Temple's inequality for a quadratic-plus-quartic potential in two dimensions

(a) A particle in two dimensions has H = −∇² + V with V = r⁴/20 + r²/4 (ħ²/2m = 1). E₀ is its lowest energy. Enclose E₀ from the mean and variance of H in simple states, with a proved bound on the next level.
(b) As in (a), with V = r⁴/5 + r²/4.

Bounds are rounded outwards (lower ones down, upper ones up), and energy variances are rounded up. Gaps and percentages come from the rounded numbers as printed.

(a) The ground state has no node, so work among radial states. Here ∇²ψ = ψ″ + ψ′/r, with weight r.

Let E₁ be the next level in this sector. The harmonic potential V₀ = 9r²/16 has levels eₙ = (3/4)(4n + 2). Since
  V − V₀ + 1/2 = r⁴/20 − 5r²/16 + 1/2 = (1/20)(r² − 25/8)² + 3/256 ≥ 0
min–max gives E₁ ≥ 9/2 − 1/2 = 4.

If E₁ ≥ ρ, then (H − E₀)(H − ρ) ≥ 0, so a state of mean energy η < ρ and variance σ² gives Temple's bounds η − σ²/(ρ − η) ≤ E₀ ≤ η. Take ρ = 4.

For ψ = φ = e^(−3r²/8), (H − 3/2)ψ = (r⁴/20 − 5r²/16)φ. Averaging over the normalized φ², ⟨rⁿ⁺²⟩/⟨rⁿ⟩ = 2(n + 2)/3, so ⟨r²⟩ = 4/3, ⟨r⁴⟩ = 32/9, ⟨r⁶⟩ = 128/9 and ⟨r⁸⟩ = 2048/27. Then
  (ψ, (H − 3/2)ψ) = ⟨r⁴/20 − 5r²/16⟩ = 8/45 − 5/12 = −43/180
  ‖(H − 3/2)ψ‖² = ⟨r⁸/400 − r⁶/32 + 25r⁴/256⟩ = 128/675 − 4/9 + 25/72 = 499/5400
so η = 3/2 − 43/180 = 227/180 and σ² = 499/5400 − (43/180)² = 229/6480. Thus E₀ ≥ 227/180 − (229/6480)/(4 − 227/180) = 18461/14790 > 1.24820.

For ψ = (1 + r²/5)φ with φ = e^(−r²/2), (H − 1)ψ = (r⁶/100 − r⁴/10 + r²/4 + 1/5)φ. Averaging over the normalized φ², ⟨rⁿ⁺²⟩/⟨rⁿ⟩ = (n + 2)/2, so ⟨r²⟩ = 1, ⟨r⁴⟩ = 2, ⟨r⁶⟩ = 6, ⟨r⁸⟩ = 24, ⟨r¹⁰⟩ = 120 and ⟨r¹²⟩ = 720. Then
  ‖ψ‖² = ⟨r⁴/25 + 2r²/5 + 1⟩ = 2/25 + 2/5 + 1 = 37/25
  (ψ, (H − 1)ψ) = ⟨r⁸/500 − r⁶/100 − r⁴/20 + 29r²/100 + 1/5⟩ = 6/125 − 3/50 − 1/10 + 29/100 + 1/5 = 189/500
  ‖(H − 1)ψ‖² = ⟨r¹²/10000 − r¹⁰/500 + 3r⁸/200 − 23r⁶/500 + 9r⁴/400 + r²/10 + 1/25⟩ = 9/125 − 6/25 + 9/25 − 69/250 + 9/200 + 1/10 + 1/25 = 101/1000
so η = 1 + (189/500)/(37/25) = 929/740 and σ² = (101/1000)/(37/25) − (189/740)² < 0.00302. Thus E₀ ≥ 929/740 − 0.00302/(4 − 929/740) > 1.25430.

So 1.25430 ≤ E₀ ≤ 1.25541, a gap of 0.088% of the zero-point energy. Numerically (uncertified) E₀ ≈ 1.255028. On the same scale the lower bounds 1.24820 and 1.25430 miss it by 0.54% and 0.058%, and the upper bounds 1.26112 and 1.25541 by 0.49% and 0.030%. Weinstein's η − σ, which is first order in σ, gives only E₀ ≥ 1.20045 for the last state.

(b) The harmonic potential V₀ = r² has levels eₙ = 4n + 2. Since
  V − V₀ + 3/4 = r⁴/5 − 3r²/4 + 3/4 = (3/16)(r² − 2)² + r⁴/80 ≥ 0
min–max gives E₁ ≥ 6 − 3/4 = 21/4.

Take ρ = 21/4.

For ψ = φ = e^(−r²/2), (H − 2)ψ = (r⁴/5 − 3r²/4)φ. Averaging over the normalized φ², ⟨rⁿ⁺²⟩/⟨rⁿ⟩ = (n + 2)/2, so ⟨r²⟩ = 1, ⟨r⁴⟩ = 2, ⟨r⁶⟩ = 6 and ⟨r⁸⟩ = 24. Then
  (ψ, (H − 2)ψ) = ⟨r⁴/5 − 3r²/4⟩ = 2/5 − 3/4 = −7/20
  ‖(H − 2)ψ‖² = ⟨r⁸/25 − 3r⁶/10 + 9r⁴/16⟩ = 24/25 − 9/5 + 9/8 = 57/200
so η = 2 − 7/20 = 33/20 and σ² = 57/200 − (7/20)² = 13/80. Thus E₀ ≥ 33/20 − (13/80)/(21/4 − 33/20) = 2311/1440 > 1.6048.

For ψ = (1 + 3r²/8)φ with φ = e^(−3r²/4), (H − 2)ψ = (3r⁶/40 − 11r⁴/20 + 5r²/8 − 1/2)φ. Averaging over the normalized φ², ⟨rⁿ⁺²⟩/⟨rⁿ⟩ = (n + 2)/3, so ⟨r²⟩ = 2/3, ⟨r⁴⟩ = 8/9, ⟨r⁶⟩ = 16/9, ⟨r⁸⟩ = 128/27, ⟨r¹⁰⟩ = 1280/81 and ⟨r¹²⟩ = 5120/81. Then
  ‖ψ‖² = ⟨9r⁴/64 + 3r²/4 + 1⟩ = 1/8 + 1/2 + 1 = 13/8
  (ψ, (H − 2)ψ) = ⟨9r⁸/320 − 21r⁶/160 − 101r⁴/320 + 7r²/16 − 1/2⟩ = 2/15 − 7/30 − 101/360 + 7/24 − 1/2 = −53/90
  ‖(H − 2)ψ‖² = ⟨9r¹²/1600 − 33r¹⁰/400 + 317r⁸/800 − 61r⁶/80 + 301r⁴/320 − 5r²/8 + 1/4⟩ = 16/45 − 176/135 + 1268/675 − 61/45 + 301/360 − 5/12 + 1/4 = 1319/5400
so η = 2 + (−53/90)/(13/8) = 958/585 and σ² = (1319/5400)/(13/8) − (212/585)² < 0.019. Thus E₀ ≥ 958/585 − 0.019/(21/4 − 958/585) > 1.6323.

So 1.6323 ≤ E₀ ≤ 1.6377, a gap of 0.33% of the zero-point energy. Numerically (uncertified) E₀ ≈ 1.63554. On the same scale the lower bounds 1.6048 and 1.6323 miss it by 1.9% and 0.20%, and the upper bounds 1.6500 and 1.6377 by 0.88% and 0.13%. Weinstein's η − σ, which is first order in σ, gives only E₀ ≥ 1.4997 for the last state.